Magnetization steps of spins 1/2 on a polyhedron of 12 triangles and 12 quadrilaterals

All 20 sites have spin s = 1/2. H = Σ J Sᵢ·Sⱼ over 42 bonds:
J = 1 on the path 1–2–…–20, 1–3, 1–4, 1–18, 2–16, 2–17, 3–15, 4–6, 5–7, 5–18, 6–15, 7–9, 8–10, 8–18, 9–15, 10–12, 11–13, 11–18, 12–15, 13–19, 14–19, 14–20, 16–20, 17–20
Bound the lowest energy E(S) of each total spin. With M the total Sᶻ, which M are provably the ground state's in H − hM?

Bounds on E(S) are rounded outwards (lower ones down, upper ones up). Gaps, steps and percentages come from the printed numbers.

The polarized state has E(10) = 42×0.25 = 10.5. A magnon Σ uᵢS⁻ᵢ lowers this by ε if εuᵢ = Σⱼ J sⱼ(uᵢ − uⱼ). Here Σⱼ J sⱼ is 2 on {1…14,16,17,19,20} and 3 on {15,18}, which leads to ε(ε − 1/2)²(ε − 1)²(ε − 3/2)²(ε − 2)(ε − 5/2)⁸(ε − 3)²(ε − 4)² = 0. The largest ε is 4 (2-fold). Magnons are bosons whose hard cores and SᶻSᶻ repulsion (J > 0) only raise the energy, so E(10 − k) ≥ 10.5 − 4k, and ε is the saturation field. A mode with this ε has u = 2 on {1,5,8,11,17,19}, −1 on {2,4,7,10,13,20} and −6 on {18}, and 0 elsewhere.

For S = 4, split H − (5/2)M into solvable pieces and their symmetry images, whose minima add up to a lower bound. S(A) sums the spins on the sites A, and a ⊗ b → c gives the sizes of two spins and of their sum. M′ is a piece's own M:
  (1/18) S₁₅·S(3,6) − (1/12)M′ is least at 1/2 ⊗ 1 → 1/2: (1/18)×(−1) − (1/12)×(1/2) = −7/72 [12 images]
  (2/9) S₁₅·S(3,6,9,12,14,16) is least at 1/2 ⊗ 3 → 5/2: (2/9)×(−2) = −4/9; likewise S₁₈·S(1,5,8,11,17,19)
  (1/4) S(1,2,3)² − (3/4)M′ is least at spin 1/2: (1/4)×(3/4) − (3/4)×(1/2) = −3/16 [12 images]
  (1/6) S(1,3)·S(2,4) − (1/6)M′ is least at 1 ⊗ 1 → 0: (1/6)×(−2) − (1/6)×0 = −1/3 [6 images]
  (1/3) S(1,5)·S(4,18) − (1/3)M′ is least at 1 ⊗ 1 → 0: (1/3)×(−2) − (1/3)×0 = −2/3 [12 images]
Bonds in several pieces get their full J: 1/2 + 1/3 + 1/6 = 1 on 1–2; 2×1/2 = 1 on 1–3; 2×1/3 + 2/9 + 2×1/18 = 1 on 1–18 (and bonds equivalent by symmetry). The pieces' fields total 2×3/4 + 2×1/3 + 1/6 + 2×1/12 = 5/2 on 1, 3, 5, 6, 8, 9, 11, 12, 14, 16, 17, 19; 2×3/4 + 2×1/3 + 2×1/6 = 5/2 on 2, 4, 7, 10, 13, 20; 6×1/3 + 6×1/12 = 5/2 on 15, 18. Subtract the squares' s(s+1) terms, 27/4. The sum is −12×7/72 − 2×4/9 − 12×3/16 − 6×1/3 − 12×2/3 − 27/4 = −379/18, so at M = S, E(S) ≥ −379/18 + (5/2)S.

A moment bound minimizes ⟨H⟩ requiring only ⟨O†O⟩ ≥ 0 for spin polynomials O of a given degree, and that S² acts as S(S+1) in the moments used. From degree 2 it also uses two facts about a sector's lowest state: ⟨[H, Sᵢ·Sⱼ×Sₖ]⟩ = 0, and ⟨[O, [H, O]]⟩ ≥ 0 for O = Σ c Sᵢ·Sⱼ. At S = 4 the sizes are 17 (<0.1 s) and 717 (2 s) moments. Certified bounds on E(S), with the pieces retuned for each S:
S | multiplets | magnons ≥ | pieces ≥ | degree 1 ≥ | degree 2 ≥ | trial ≤
9 | 19 | 6.500 | 6.333 | −8.383 | 6.480 | 6.500
8 | 170 | 2.500 | 2.166 | −11.659 | 2.476 | 2.538
7 | 950 | −1.500 | −1.819 | −14.562 | −0.759 | −0.537
6 | 3705 | −5.500 | −5.445 | −17.094 | −3.617 | −3.334
5 | 10,659 | −9.500 | −8.500 | −19.260 | −6.108 | −5.800
4 | 23,256 | −13.500 | −11.056 | −21.061 | −8.191 | −7.889
3 | 38,760 | −17.500 | −13.000 | −22.501 | −9.862 | −9.596
2 | 48,450 | −21.500 | −13.000 | −22.379 | −11.061 | −10.935
1 | 41,990 | −25.500 | −13.000 | −22.011 | −11.143 | −10.790
0 | 16,796 | −29.500 | −13.000 | −21.123 | −10.988 | −10.514

Relative to the spectrum's width, about 10.5 + 10.935 = 21.435, the worst gaps to the trial energies are 89% for magnons (at S = 0), 16% for pieces (at S = 3), 69% for degree 1 (at S = 9) and 2.2% for degree 2 (at S = 0).

M = S is lowest wherever its trial energy − hS is below the lower bound − hS′ of every other spin S′. That proves these steps below saturation:
  M = 2 between h = −10.935 + 11.143 = 0.208 and −9.862 + 10.935 = 1.073
  M = 8 between h = 2.538 + 0.759 = 3.297 and 6.5 − 2.538 = 3.962
The widest of these, at 1/5 of the full M, spans 22% of the saturation field. The table leaves M = 0, 1, 3, 4, 5, 6, 7 and 9 undecided.